A gap by homotopy, when a simple bound is too crude: 4 electrons in 6 orbitals of the cation C#C[CH+]C

The cation C₄H₅⁺ (SMILES C#C[CH+]C, with its heavy atoms numbered from the left). Its heavy atoms lie in the xy plane. Bond lengths in Å: C1–C2 1.22; C2–C3 1.37. We keep 4 electrons in 6 localized RHF/6-31G* orbitals, and freeze the other 24. Filled in the mean field: 1 = πz(C1–C2–C3), 2 = π(C1–C2). Empty: 3 = πz*(C1–C2), 4 = π*(C1–C2), 5 = outer π(C1–C2), 6 = outer pz(C2). Outer orbitals lie beyond the valence shells.
H = Σ h_pq E_pq + ½ Σ (pq|rs) (E_pq E_rs − δ_qr E_ps), where E_pq = a†_p↑ a_q↑ + a†_p↓ a_q↓. It is defined by these rounded integrals, in millihartree, with h_pq = h_qp and (pq|rs) = (qp|rs) = (rs|pq). Any others are small, and are set to zero.
h11 = −1920, h22 = −1950, h33 = −1615, h44 = −1596, h55 = −888, h66 = −906, h13 = 12, h16 = 199, h24 = 78, h25 = 236, h36 = −14, h45 = −3
(11|11) = 445, (11|22) = 411, (11|33) = 429, (11|44) = 429, (11|55) = 346, (11|66) = 404, (22|22) = 492, (22|33) = 456, (22|44) = 491, (22|55) = 424, (22|66) = 366, (33|33) = 536, (33|44) = 469, (33|55) = 409, (33|66) = 368, (44|44) = 523, (44|55) = 414, (44|66) = 386, (55|55) = 404, (55|66) = 311, (66|66) = 403
(12|12) = 16, (13|13) = 106, (14|14) = 13, (15|15) = 5, (16|16) = 56, (23|23) = 15, (24|24) = 138, (25|25) = 69, (26|26) = 6, (34|34) = 19, (35|35) = 7, (36|36) = 39, (45|45) = 43, (46|46) = 7, (56|56) = 8
(11|13) = −41, (11|16) = −68, (11|24) = −46, (11|25) = −71, (11|36) = 34, (11|45) = −8, (22|13) = 16, (22|16) = −67, (22|24) = 8, (22|25) = −96, (22|36) = 14, (22|45) = −27, (33|13) = 58, (33|16) = −74, (33|24) = 46, (33|25) = −96, (33|36) = −3, (33|45) = −39, (44|13) = −6, (44|16) = −82, (44|24) = −17, (44|25) = −100, (44|36) = 27, (44|45) = −19, (55|13) = 42, (55|16) = −46, (55|24) = 47, (55|25) = −74, (55|36) = −3, (55|45) = −32, (66|13) = −59, (66|16) = −50, (66|24) = −62, (66|25) = −53, (66|36) = 40, (66|45) = 3
(12|14) = −5, (12|15) = −2, (12|23) = 3, (12|26) = −2, (12|34) = 15, (12|35) = −1, (12|46) = 2, (12|56) = 9, (13|16) = 17, (13|24) = 96, (13|25) = −12, (13|36) = −48, (13|45) = −33, (14|23) = 12, (14|26) = 2, (14|34) = −2, (14|35) = −3, (14|46) = −5, (14|56) = −3, (15|23) = −1, (15|26) = 5, (15|34) = −3, (15|35) = 3, (15|46) = −2, (16|24) = 20, (16|25) = 36, (16|36) = −28, (16|45) = −4, (23|34) = 7, (23|35) = −5, (23|46) = −5, (23|56) = 1, (24|25) = −12, (24|36) = −48, (24|45) = −47, (25|36) = −2, (25|45) = 26, (26|34) = −4, (26|35) = 1, (26|46) = −4, (26|56) = 1, (34|35) = −3, (34|46) = 2, (34|56) = 8, (35|46) = 4, (35|56) = −1, (36|45) = 24

The aim is a proved window on the lowest singlet level of one symmetry, starting from an operator below H whose levels can be written down. The exact low levels and their states were computed first, by diagonalization. No proof relies on them, but they were used to pose the problem, and help to choose the symmetry, where to start, which bounds to try or keep and when to stop. A ket such as |u2d000⟩ is the normalized, spin-adapted configuration with those occupations n1, n2, …, where u and d are single electrons that raise and lower the running spin by ½ (Condon–Shortley phases, creators in orbital order). Numbers are shown rounded, so 0.00 need not be exactly zero, and bounds are rounded outwards. Any number whose inputs aren't all shown comes from unrounded values, and a list of the lowest or largest may stop within a tie.

Setting up
Every term of H conserves the parity of n2 + n4 + n5. E₁ ≤ E₂ ≤ … are the levels of H on the 57 singlet configurations of 4 electrons with n2 + n4 + n5 even.
Measure energies from ⟨220000|H|220000⟩ = 2h11 + 2h22 + (11|11) + (22|22) + 4(11|22) − 2(12|12) = −2·1920 − 2·1950 + 445 + 492 + 4·411 − 2·16 = −5191. The mean field of |220000⟩, F_pq = h_pq + Σ_r n_r [(pq|rr) − ½(pr|rq)], has F11 = −669, F22 = −652, F33 = 34, F44 = 93, F55 = 578, F66 = 572, F36 = 65 and F45 = −61, with the rest at most 1 in size.
The lowest diagonal energies:
  |220000⟩ at 0
  ⟨u2d000|H|u2d000⟩ = F33 − F11 − (11|33) + 2(13|13) = 34 + 669 − 429 + 2·106 = 486 (πz → πz*)
  ⟨2u0d00|H|2u0d00⟩ = F44 − F22 − (22|44) + 2(24|24) = 93 + 652 − 491 + 2·138 = 530 (π → π*)
  ⟨202000|H|202000⟩ = 2F33 − 2F22 + (22|22) + (33|33) − 4(22|33) + 2(23|23) = 2·34 + 2·652 + 492 + 536 − 4·456 + 2·15 = 606 (π² → πz*²)
  |udud00⟩ at 694

A trial state for E₁
Let ψ be the normalized lowest state in a trial space of selected configurations, with the mean μ (an upper bound), the residual r = (H − μ)ψ and the variance σ² = |r|². Select |220000⟩. Then μ = 0.0 and σ² = 78900. Adding a configuration f, with residual r and Δ = H_ff − μ, should lower μ by the second-order gain √(Δ²/4 + r²) − Δ/2 ≈ r²/Δ. Each addition cancels its share of σ², but brings new residuals.
Candidates to add:
  |200200⟩ (π² → π*²): r = 138, Δ = 817, gain 23, share 24%
  |200020⟩: r = 69, Δ = 1798, gain 2.6, share 6%
  |uudd00⟩ (πz π → πz* π*): r = −145, Δ = 896, gain 23, share 27%
  |udud00⟩: r = −108, Δ = 694, gain 16, share 15%
  |022000⟩ (πz² → πz*²): r = 106, Δ = 883, gain 13, share 14%
  |020002⟩: r = 56, Δ = 1826, gain 1.7, share 4%
Add all but |200020⟩ and |020002⟩, the best four of these for μ. Then μ = −52.5 and σ² = 18000. If the first level is E and the second is at least β > μ, then ⟨(H − E)(H − β)⟩ ≥ 0 gives Temple's bound E ≥ μ − σ²/(β − μ), whose last term is the loss.

Dropping every square
For any occupations ν, put ρ_pp = n_p − ν_p and, for p < q, ρ_pq = E_pq + E_qp. With a and b running over these pairs, H = c + Σ u_a ρ_a + W, where W = ½ Σ (a|b) ρ_a ρ_b and u_pq = h_pq + Σ_r [ν_r (pq|rr) − ½(pr|rq)]. Any part of W with a positive definite matrix is a sum of squares and can be dropped, as in Onsager's argument.
Take ν from |220000⟩, so that u_pq = F_pq + ½ Σ_r (ν_r − 1)(pr|rq):
  u11 = −669 + ½(445 + 16 − 106 − 13 − 5 − 56) = −528.5
  u22 = −652 + ½(16 + 492 − 15 − 138 − 69 − 6) = −512
  u33 = 34 + ½(106 + 15 − 536 − 19 − 7 − 39) = −206
  u44 = 93 + ½(13 + 138 − 19 − 523 − 43 − 7) = −127.5
  u55 = 578 + ½(5 + 69 − 7 − 43 − 404 − 8) = 384
  u66 = 572 + ½(56 + 6 − 39 − 7 − 8 − 403) = 374.5
  u13 = 0 + ½(−41 + 3 − 58 + 2 − 3 + 28) = −34.5
  u45 = −61 + ½(−12 + 3 + 19 + 32) = −40
  u16 = 15.5, u24 = −5.5, u25 = 13.5, u36 = 54.5
There W has the mean ½ Σ (pq|pq)⟨ρ_pq²⟩ = 106 + 13 + 5 + 56 + 15 + 138 + 69 + 6 = 408, so c = −408. The rounded matrix (a|b) is positive definite, by an exact check, once 1 is added to each (pq|pq) with p < q. As ρ_pq² ≤ 4, this shows that W ≥ −½·1·4·15 = −30. That leaves the one-electron operator 1643 + Σ u_pq E_pq. Rotating the orbitals within each symmetry to diagonalize u turns its diagonal into −532.6, −512.3, −207.1, −130.6, 387.3 and 379.7. The lowest fillings in this sector:
  220000, one singlet: 1643 − 2·532.6 − 2·512.3 = −446.8
  121000, one singlet: −446.8 + 532.6 − 207.1 = −121.3
  210100, one singlet: −446.8 + 512.3 − 130.6 = −65.1
  202000, one singlet: −446.8 + 2·512.27 − 2·207.1 = 163.5
  022000, one singlet: −446.8 + 2·532.65 − 2·207.1 = 204.3
So E₁ ≥ −447, E₂ ≥ −122, E₃ ≥ −66 and E₄ ≥ 163. With β = −122, which isn't above μ, there's no bound yet.

Putting the squares back gradually
Call that one-electron operator B. As V = H − B ≥ 0, every level of H(s) = B + sV rises with s. So start from a level of B that is high enough, and raise s, so that the level below rises towards it. A lower bound on that level there holds for all larger s, which leaves one level fewer to follow (Goerisch's and Plum's homotopy).
The eigenvalues θ₁ ≤ θ₂ ≤ … of H in a trial space of selected configurations (Ritz values) bound the levels from above. Their unit vectors φ_k, with the largest coefficient positive, have residuals r_k = (H − θ_k)φ_k outside that space. Lehmann's bound is Temple's for m states at once. If level m + 1 is at least β > θ_m, then levels 1 to m are at least the eigenvalues, in order, of the matrix L_kl = θ_k δ_kl − r_k·r_l/√((β − θ_k)(β − θ_l)). For every s, select the 45 configurations with at most three electrons moved from |220000⟩. Each bound is L's top eigenvalue. At each stage, scan all the remaining s up to 1, in steps of 0.02, and take the one with the highest bound plus 15s, which favours long steps. The rows show that s, up to two others near it and the one nearest the estimate. The homotopy was run from each of B's levels 3 to 8, in each of two trial spaces. The run below was picked, among those of at most four stages that raise s at least twice, for a wide gap at a low cost. A run with more stages reached β = 147 (computed).
At s = 0, θ₃ = −65 belongs to 0.98|2u0d00⟩ − 0.13|uudd00⟩ + …, in which ⟨V⟩ = 594. So it should reach β = 163 near s = 228/594 = 0.38. From the scan:
  s = 0.24: θ₃ = 94.2, L33 = 94.2 − 22.0/68.8 = 93.9, level 3 ≥ 93
  s = 0.32: θ₃ = 147.6, L33 = 147.6 − 46.9/15.4 = 144.6, level 3 ≥ 144
  s = 0.34: θ₃ = 160.8, L33 = 160.76 − 62.3/2.24 = 132.9, level 3 ≥ 132
  s = 0.38: θ₃ = 186.7, too far
Take s = 0.32, so E₃ ≥ 144.
At s = 0.32, θ₂ = 33 belongs to 0.84|u2d000⟩ − 0.52|2u0d00⟩ + …, in which ⟨V⟩ = 408. So it should reach β = 144 near s = 0.32 + 111/408 = 0.59. From the scan:
  s = 0.42: θ₂ = 72.8, L22 = 72.76 − 194/71.2 = 70.0, level 2 ≥ 70
  s = 0.52: θ₂ = 111.6, L22 = 111.6 − 372/32.4 = 100.1, level 2 ≥ 100
  s = 0.54: θ₂ = 119.2, L22 = 119.2 − 415/24.8 = 102.5, level 2 ≥ 102
  s = 0.6: θ₂ = 142.0, L22 = 142.014 − 560.57/1.986 = −140.2, the other entries lift the top eigenvalue to −135.04, level 2 ≥ −136
Take s = 0.54, so E₂ ≥ 102.

Closing the window on E₁
With β = 102, E₁ ≥ −52.5 − 18000/154.5 = −170. From here, aim for a window of at most 5 on E₁.

Improving the trial state for E₁
The largest |r| are 62 on |200020⟩, 51 on |020002⟩ and 51 on |uu00dd⟩. Totals above each cut:
  above 30: six configurations, gain 8.0, share 79%
  above 10: 18 configurations, gain 11, share 97%
  above 5: 26 configurations, gain 12, share 99.3%
  above 3: 33 configurations, gain 12, share 99.92%
This step's goal is to bring the window on E₁ below 4.6. Of the cuts on |r| that were tried (50, 30, 20, 10 and 5), take the highest that meets the goal. Add all above 10, and then any whose new residuals are above it, which takes the trial space from five to 25 configurations. Then μ = −63.33 and σ² = 631. So E₁ ≥ −63.328 − 631/165.3 = −67.15.

Result
So E₁ lies in [−67.15, −63.32], a window of 3.83. Diagonalization gives E₁ = −63.616 and E₂ = 287 (computed).

A second case: 4 electrons in 5 orbitals of the cation C#C[CH+]C with its C3–H6 bond stretched to 1.70 Å

The cation C₄H₅⁺ (SMILES C#C[CH+]C, with its heavy atoms numbered from the left), with its C3–H6 bond stretched from 1.09 to 1.70 Å. Bond lengths in Å: C2–C3 1.37; C3–C4 1.43. We keep 4 electrons in 5 localized RHF/6-31G orbitals, and freeze the other 24. Filled in the mean field: 1 = σ(C3–C4), 2 = σ(C3–H6). Empty: 3 = π*(C2–C3), 4 = σ*(C3–H6), 5 = σ*(C3–C4).
Now H has these integrals:
h11 = −2565, h22 = −2059, h33 = −1806, h44 = −1611, h55 = −1416, h12 = −110, h14 = −14, h15 = −173, h24 = −264, h25 = −40, h45 = −40
(11|11) = 728, (11|22) = 386, (11|33) = 491, (11|44) = 357, (11|55) = 652, (22|22) = 541, (22|33) = 422, (22|44) = 516, (22|55) = 369, (33|33) = 544, (33|44) = 383, (33|55) = 467, (44|44) = 556, (44|55) = 343, (55|55) = 641
(12|12) = 19, (13|13) = 36, (14|14) = 17, (15|15) = 149, (23|23) = 32, (24|24) = 159, (25|25) = 17, (34|34) = 20, (35|35) = 31, (45|45) = 15
(11|12) = 8, (11|14) = −19, (11|15) = 25, (11|24) = 120, (11|25) = 28, (11|45) = 2, (22|12) = 24, (22|14) = 24, (22|15) = 81, (22|24) = 39, (22|25) = −2, (22|45) = 2, (33|12) = 16, (33|14) = −1, (33|15) = 102, (33|24) = 130, (33|25) = 4, (33|45) = −11, (44|12) = 14, (44|14) = 22, (44|15) = 74, (44|24) = −30, (44|25) = −4, (55|12) = 3, (55|14) = −18, (55|15) = −9, (55|24) = 114, (55|25) = 22
(12|14) = 16, (12|15) = 14, (12|24) = 14, (12|25) = 13, (12|45) = 13, (13|23) = 19, (13|34) = 12, (13|35) = 30, (14|15) = 6, (14|24) = −4, (14|25) = 10, (14|45) = 13, (15|24) = 44, (15|25) = −8, (15|45) = −12, (23|34) = 24, (23|35) = 15, (24|25) = 5, (24|45) = −7, (25|45) = 14, (34|35) = 9

The aim is a proved window on the lowest singlet level of one symmetry, starting from an operator below H whose levels can be written down. Again the exact levels and states were used to pose the problem, and help to choose the symmetry, where to start, which bounds to try or keep and when to stop.

Setting up
Every term of H conserves the parity of n3. E₁ ≤ E₂ ≤ … are the levels of H on the 30 singlet configurations of 4 electrons with n3 even.
Measure energies from ⟨22000|H|22000⟩ = 2h11 + 2h22 + (11|11) + (22|22) + 4(11|22) − 2(12|12) = −2·2565 − 2·2059 + 728 + 541 + 4·386 − 2·19 = −6473. The mean field of |22000⟩ has F11 = −1084, F22 = −765, F33 = −48, F44 = −41, F55 = 460, F12 = −78 and F45 = −43, with the rest at most 1 in size.
The lowest diagonal energies:
  |22000⟩ at 0
  ⟨2u0d0|H|2u0d0⟩ = F44 − F22 − (22|44) + 2(24|24) = −41 + 765 − 516 + 2·159 = 526 (σ(C3–H6) → σ*(C3–H6))
  ⟨u20d0|H|u20d0⟩ = F44 − F11 − (11|44) + 2(14|14) = −41 + 1084 − 357 + 2·17 = 720 (σ(C3–C4) → σ*(C3–H6))
  |20020⟩ at 799, |2u00d⟩ at 890

A trial state for E₁
Select |22000⟩. Then μ = 0.0 and σ² = 57800.
Candidates to add:
  |20020⟩ (σ(C3–H6)² → σ*(C3–H6)²): r = 159, Δ = 799, gain 30, share 44%
  |uu0dd⟩: r = 59, Δ = 1582, gain 2.2, share 6%
  |ud0ud⟩: r = −54, Δ = 1308, gain 2.2, share 5%
  |02002⟩ (σ(C3–C4)² → σ*(C3–C4)²): r = 149, Δ = 2147, gain 10, share 38%
Add |20020⟩ and |02002⟩, the best two of these for μ. Then μ = −40.27 and σ² = 9990.

Dropping every square
Take ν from |22000⟩, so that u_pq = F_pq + ½ Σ_r (ν_r − 1)(pr|rq):
  u11 = −1084 + ½(728 + 19 − 36 − 17 − 149) = −811.5
  u22 = −765 + ½(19 + 541 − 32 − 159 − 17) = −589
  u33 = −48 + ½(36 + 32 − 544 − 20 − 31) = −311.5
  u44 = −41 + ½(17 + 159 − 20 − 556 − 15) = −248.5
  u55 = 460 + ½(149 + 17 − 31 − 15 − 641) = 199.5
  u24 = −1 + ½(16 + 39 − 24 + 30 − 14) = 22.5
  u12 = −65.5, u14 = −12.5, u15 = 3, u25 = −9, u45 = −42
There W has the mean ½ Σ (pq|pq)⟨ρ_pq²⟩ = 36 + 17 + 149 + 32 + 159 + 17 = 410, so c = −410. The rounded matrix (a|b) is positive definite, by an exact check, once 0.5 is added to each (pq|pq) with p < q. As ρ_pq² ≤ 4, this shows that W ≥ −½·0.5·4·10 = −10. That leaves the one-electron operator 2381 + Σ u_pq E_pq. Rotating the orbitals within each symmetry to diagonalize u turns its diagonal into −829.4, −573.1, −311.5, −250.5 and 203.6. The lowest fillings in this sector:
  22000, one singlet: 2381 − 2·829.42 − 2·573.12 = −424.1
  21010, one singlet: −424.1 + 573.1 − 250.5 = −101.5
  20200, one singlet: −424.08 + 2·573.12 − 2·311.5 = 99.2
  12010, one singlet: −424.1 + 829.4 − 250.5 = 154.8
  20020, one singlet: −424.1 + 2·573.1 − 2·250.5 = 221.1
  21001, one singlet: −424.1 + 573.1 + 203.6 = 352.6
  11200, one singlet: −424.08 + 829.42 + 573.12 − 2·311.5 = 355.5
So E₁ ≥ −425, E₂ ≥ −102, E₅ ≥ 221 and E₆ ≥ 352. With β = −102, which isn't above μ, there's no bound yet.

Putting the squares back gradually
For every s, select the 26 configurations with at most three electrons moved from |22000⟩. The homotopy was run from each of B's levels 3 to 8, in each of two trial spaces. The run below was picked, among those of at most four stages that raise s at least twice, for a wide gap at a low cost.
At s = 0, θ₅ = 221 belongs to 0.92|20020⟩ + 0.35|ud020⟩ + …, in which ⟨V⟩ = 532. So it should reach β = 352 near s = 131/532 = 0.25. From the scan:
  s = 0.1: θ₅ = 274.9, L55 = 274.9 − 193/77.1 = 272.4, level 5 ≥ 272
  s = 0.18: θ₅ = 318.8, L55 = 318.8 − 628/33.2 = 299.9, level 5 ≥ 299
  s = 0.2: θ₅ = 329.9, L55 = 329.9 − 776/22.1 = 294.8, level 5 ≥ 294
  s = 0.24: θ₅ = 352.3, too far
Take s = 0.18, so E₅ ≥ 299.
At s = 0.18, θ₄ = 260 belongs to 0.96|u20d0⟩ + 0.26|2u0d0⟩ + …, in which ⟨V⟩ = 556. So it should reach β = 299 near s = 0.18 + 39/556 = 0.25. From the scan:
  s = 0.2: θ₄ = 270.7, L44 = 270.7 − 1.89/28.3 = 270.6, level 4 ≥ 270
  s = 0.24: θ₄ = 292.5, L44 = 292.52 − 4.70/6.48 = 291.8, the other entries lift the top eigenvalue to 292.1, level 4 ≥ 292
  s = 0.26: θ₄ = 303.3, too far
Take s = 0.24, so E₄ ≥ 292.
At s = 0.24, θ₃ = 270 belongs to 0.90|20200⟩ + 0.42|ud200⟩ + …, in which ⟨V⟩ = 701. So it should reach β = 292 near s = 0.24 + 22/701 = 0.27. From the scan:
  s = 0.24: θ₃ = 269.6, L33 = 269.6 − 1062/22.4 = 222.2, level 3 ≥ 222
  s = 0.28: θ₃ = 297.5, too far
Take s = 0.24, so E₃ ≥ 222.
At s = 0.24, θ₂ = 44 belongs to 0.96|2u0d0⟩ − 0.26|u20d0⟩ + …, in which ⟨V⟩ = 590. So it should reach β = 222 near s = 0.24 + 178/590 = 0.54. From the scan:
  s = 0.4: θ₂ = 136.6, L22 = 136.6 − 27.1/85.4 = 136.3, level 2 ≥ 136
  s = 0.46: θ₂ = 170.4, L22 = 170.4 − 59.6/51.6 = 169.2, level 2 ≥ 169
  s = 0.52: θ₂ = 203.7, L22 = 203.7 − 115/18.3 = 197.4, level 2 ≥ 197
  s = 0.54: θ₂ = 214.6, L22 = 214.65 − 140/7.35 = 195.6, level 2 ≥ 195
Take s = 0.52, so E₂ ≥ 197.

Closing the window on E₁
With β = 197, E₁ ≥ −40.27 − 9990/237 = −83. From here, aim for a window of at most 2 on E₁.

Improving the trial state for E₁
The largest |r| are 48 on |ud0ud⟩, 38 on |uu0dd⟩ and 38 on |00022⟩. Totals above each cut:
  above 30: four configurations, gain 3.9, share 64%
  above 20: seven configurations, gain 5.9, share 84%
  above 10: 13 configurations, gain 7.0, share 98%
  above 3: 21 configurations, gain 7.1, share 99.92%
This step's goal is to bring the window on E₁ below 1.8. Of the cuts on |r| that were tried (30, 20 and 10), take the highest that meets the goal. Add all above 10, and then any whose new residuals are above it, which takes the trial space from three to 17 configurations. Then μ = −46.53 and σ² = 272. So E₁ ≥ −46.527 − 272/244 = −47.65.

Result
So E₁ lies in [−47.65, −46.52], a window of 1.13. Diagonalization gives E₁ = −46.664 and E₂ = 452 (computed).